Relaxation rate of a birth–death process with stimulated and spontaneous emission

A count n = 0, 1, 2, … rises by one at rate b(n) = 12n/(n + 3) + 6(n + 1) (saturating self-activation + stimulated and spontaneous emission) and falls by one at rate d(n) = 0.2n(n + 6) (recombination with an excess partner). Bound the generator's gap Δ, with no cut-off on n.

Bounds are rounded outwards (lower ones down, upper ones up), and the constant B in Hardy's inequality is rounded up. Percentages come from the printed bounds.

For any observable f, the differences f(n+1) − f(n) decay under a tridiagonal matrix whose row n is −d(n), a(n) = b(n) + d(n+1), −b(n+1). Constants drop out, so its lowest level is Δ. A positive trial vector with successive ratios v(n) gives Chen's Barta-type bound Δ ≥ inf κ(n), κ = a(n) − d(n)/v(n−1) − b(n+1)v(n).
With v = 1, κ = (2n³ − 9n² − 137n − 456)/[5(n + 3)(n + 4)], and runs −7.6, −6, −5, −149/35, −51/14, −3.1, …. Its least value is at n = 0, and gives no bound.

From π(n+1)/π(n) = b(n)/d(n+1), the equilibrium π runs 4.4×10⁻⁹, 1.9×10⁻⁸, 8.8×10⁻⁸, 3.7×10⁻⁷, 1.4×10⁻⁶, 4.7×10⁻⁶, 0.000014, 0.000039, 0.000097, 0.00023, 0.00049, 0.00098, 0.0018, 0.0033, 0.0055, 0.0087, 0.0131, 0.0188, 0.0257, 0.0336, 0.0421, 0.0507, …, with median 26. Hardy's inequality gives Δ ≥ 1/(4B), where B is the largest product of a tail's probability and the resistance Σ1/(πb) between it and the median. From the unrounded π, the largest on each side are 4.37×10⁻⁹ × 4.23×10⁷ for n ≤ 0 and 0.205 × 0.423 for n ≥ 31. So Δ ≥ 1/(4 × 0.185) ≥ 1.35.

To force κ ≥ x, take p(n) = b(n+1)v(n) from the pivots p(n) = a(n) − x − b(n)d(n)/p(n−1). Long values of b, d and a are shown to five digits, but used unrounded:
n | b | d | a | p at x = 4.9, rounded down | at 5.1, up
0 | 6 | 0 | 7.4 | 2.5 | 2.3
1 | 15 | 1.4 | 18.2 | 4.9 | 3.97
2 | 22.8 | 3.2 | 28.2 | 8.41 | 4.723
3 | 30 | 5.4 | 38 | 13.83 | −1.4
4 | 258/7 | 8 | 335/7 | 21.63 | –
5 | 43.5 | 11 | 57.9 | 30.87 | –
6 | 50 | 14.4 | 68.2 | 39.97 | –
7 | 56.4 | 18.2 | 78.8 | 48.21 | –
8 | 690/11 | 22.4 | 987/11 | 55.68 | –
9 | 69 | 27 | 101 | 62.64 | –
10 | 978/13 | 32 | 7321/65 | 69.29 | –
11 | 570/7 | 37.4 | 4362/35 | 75.77 | –
12 | 87.6 | 43.2 | 137 | 82.15 | –
13 | 93.75 | 49.4 | 149.75 | 88.47 | –
14 | 1698/17 | 56 | 2769/17 | 94.75 | –
15 | 106 | 63 | 176.4 | 101 | –
16 | 2130/19 | 70.4 | 18079/95 | 107.2 | –
17 | 118.2 | 78.2 | 204.6 | 113.4 | –
18 | 870/7 | 86.4 | 1535/7 | 119.6 | –
19 | 1434/11 | 95 | 2578/11 | 125.9 | –
20 | 3138/23 | 104 | 249.83 | 132.2 | –
21 | 142.5 | 113.4 | 265.7 | 138.5 | –
22 | 148.56 | 123.2 | 281.96 | 144.9 | –
23 | 2010/13 | 133.4 | 3882/13 | 151.3 | –
24 | 482/3 | 144 | 947/3 | 157.8 | –
25 | 1167/7 | 155 | 11659/35 | 164.4 | –
26 | 5010/29 | 166.4 | 350.96 | 171.1 | –
27 | 178.8 | 178.2 | 369.2 | 178 | –
28 | 5730/31 | 190.4 | 12023/31 | 185.2 | –
29 | 190.875 | 203 | 406.875 | 192.7 | –
30 | 2166/11 | 216 | 23447/55 | 200.6 | –
31 | 3450/17 | 229.4 | 37922/85 | 209.1 | –
32 | 7314/35 | 243.2 | 16323/35 | – | –
As p(31) ≥ b(32), continue with v = 1. Then κ(32 + j) − 4.9 ≥ (4j³ + 317j² + 7383j + 41220)/[10(j + 35)(j + 36)] ≥ 0, so Δ ≥ 4.9. The pivot −1.4 shows that a finite block has a level at or below 5.1, so Δ ≤ 5.1.

The same two tests, with x optimized:
pivots kept | tail v | Δ ≥ | Δ ≤ | width over the best upper bound | seconds
6 | 1 | none | 5.008 | – | 0.1
12 | 1 | none | 4.9872 | – | 0.1
18 | 1 | 1.52 | 4.98648 | 70% | 0.1
25 | 1 | 3.67 | 4.98634 | 26% | 0.1
31 | 1 | 4.84 | 4.98622 | 2.9% | 0.1
37 | 1 | 4.98566 | 4.98603 | 0.0074% | 0.1
43 | 1 | 4.98578 | 4.98584 | 0.0012% | 0.1

So 4.98578 ≤ Δ ≤ 4.98584, a width of 0.0012% of the upper bound. Hardy reaches 27% of that bound. The test function n has ⟨b⟩/Var n ≈ 173/30.0, about 1.16 times that bound (uncertified).